A two-dimensional donor in a magnetic field: moment bounds

In effective atomic units H = ½(p + A)² − 1/r in the continuum plane, with A_φ = 0.1r and no spin. Enclose E, the lowest level that goes as e^(imφ) with m = −3.

Bounds are rounded outwards (lower ones down, upper ones up). Gaps and percentages come from the printed numbers.

The radial potential is 4.5/r² − 1/r − 0.3 + 0.005r². Without the charge, the lowest radial function is g = r³ exp(−0.05r²), at 0.1. Write E = 0.1 − b. Then b > 0, and dropping the r² term gives b ≤ 108/245.

The true radial function ψ is positive, so μⱼ = ∫rʲgψ dr are moments of a positive measure. Testing the equation against rʲg gives (b + 0.1j)μⱼ₊₁ = μⱼ + ½j(j + 6)μⱼ₋₁. From μ₀ = 1,
  μ₁ = 1/b
  μ₂ = (μ₁ + (7/2)μ₀)/(b + 0.1) = (10 + 35b)/[b(1 + 10b)]
  μ₃ = (μ₂ + 8μ₁)/(b + 0.2) = (90 + 575b)/[b(1 + 10b)(1 + 5b)]
  μ₄ = (μ₃ + (27/2)μ₂)/(b + 0.3) = (2250 + 17225b + 23625b²)/[b(1 + 10b)(1 + 5b)(3 + 10b)]
  μ₅ = (μ₄ + 20μ₃)/(b + 0.4) = (38250 + 348625b + 693125b²)/[b(1 + 10b)(1 + 5b)(3 + 10b)(2 + 5b)]
  μ₆ = (μ₅ + (55/2)μ₄)/(b + 0.5) = (324000 + 3210750b + 8721875b² + 6496875b³)/[b(1 + 10b)(1 + 5b)(3 + 10b)(2 + 5b)(1 + 2b)]

So every Hankel determinant of the moments is positive. Each is cleared of positive factors here, and solved within the interval left so far.
  μ₀μ₂ − μ₁²: −1 + 35b² > 0, so b ≥ 0.16903.
  μ₁μ₃ − μ₂²: −2 + 55b + 205b² − 1225b³ > 0, so b ≤ 0.29918.
  3×3, from μ₀ to μ₄: 6 + 225b − 630b² − 24230b³ − 29800b⁴ + 516750b⁵ + 1225000b⁶ > 0, so b ≥ 0.18583.
  3×3, from μ₁ to μ₅: −756 − 23100b + 219255b² + 5548650b³ + 18218000b⁴ − 101896250b⁵ − 649331250b⁶ − 912625000b⁷ > 0, so b ≤ 0.19082.
  4×4, from μ₀ to μ₆: 2916 + 199692b + 5282265b² + 85897020b³ + 661407300b⁴ − 456929800b⁵ − 40998440000b⁶ − 224089005000b⁷ − 29044600000b⁸ + 3820671750000b⁹ + 14789580937500b¹⁰ + 23198700000000b¹¹ + 13505625000000b¹² > 0, so b ≥ 0.18749.

To illustrate, take b a little off the final result. At b = 0.186, μ₁ to μ₆ are 5.376344, 31.03617, 191.8314, 1256.831, 8691.909 and 63053.57, and the matrix from μ₀ has pivots 1.00, 2.13, 1.01 and −6800. At b = 0.189, μ₁ to μ₇ are 5.291005, 30.41870, 187.0096, 1222.213, 8425.137, 61010.15 and 461742.8, and the matrix from μ₁ has pivots 5.29, 12.1, 31.9 and −4600. So both are excluded.

Exact root isolation continues this, with abs(b) taken at the last upper bound:
last moment | degree in b | b ≥ | b ≤ | gap/abs(b) | seconds
μ₂ | 2 | 0.16 | 0.45 | 1.5 | <0.001
μ₃ | 3 | 0.16 | 0.30 | 0.75 | <0.001
μ₄ | 6 | 0.18 | 0.30 | 0.64 | 0.002
μ₅ | 7 | 0.1858 | 0.1909 | 0.027 | 0.004
μ₆ | 12 | 0.1874 | 0.1909 | 0.019 | 0.006
μ₇ | 14 | 0.18749 | 0.18781 | 0.0017 | 0.008
μ₈ | 20 | 0.18763 | 0.18781 | 9.6e-4 | 0.01
μ₉ | 22 | 0.187631 | 0.187653 | 1.2e-4 | 0.02
μ₁₀ | 30 | 0.187641 | 0.187653 | 6.4e-5 | 0.04
μ₁₁ | 33 | 0.1876419 | 0.1876435 | 8.5e-6 | 0.05
μ₁₂ | 42 | 0.18764273 | 0.18764344 | 3.8e-6 | 0.1
μ₁₃ | 45 | 0.18764273 | 0.18764284 | 5.9e-7 | 0.1
So −0.08764284 ≤ E ≤ −0.08764273. First-order theory gives b ≈ √0.1·Γ(7/2)/Γ(4) ≈ 0.1752, which understates the binding by 6.6%.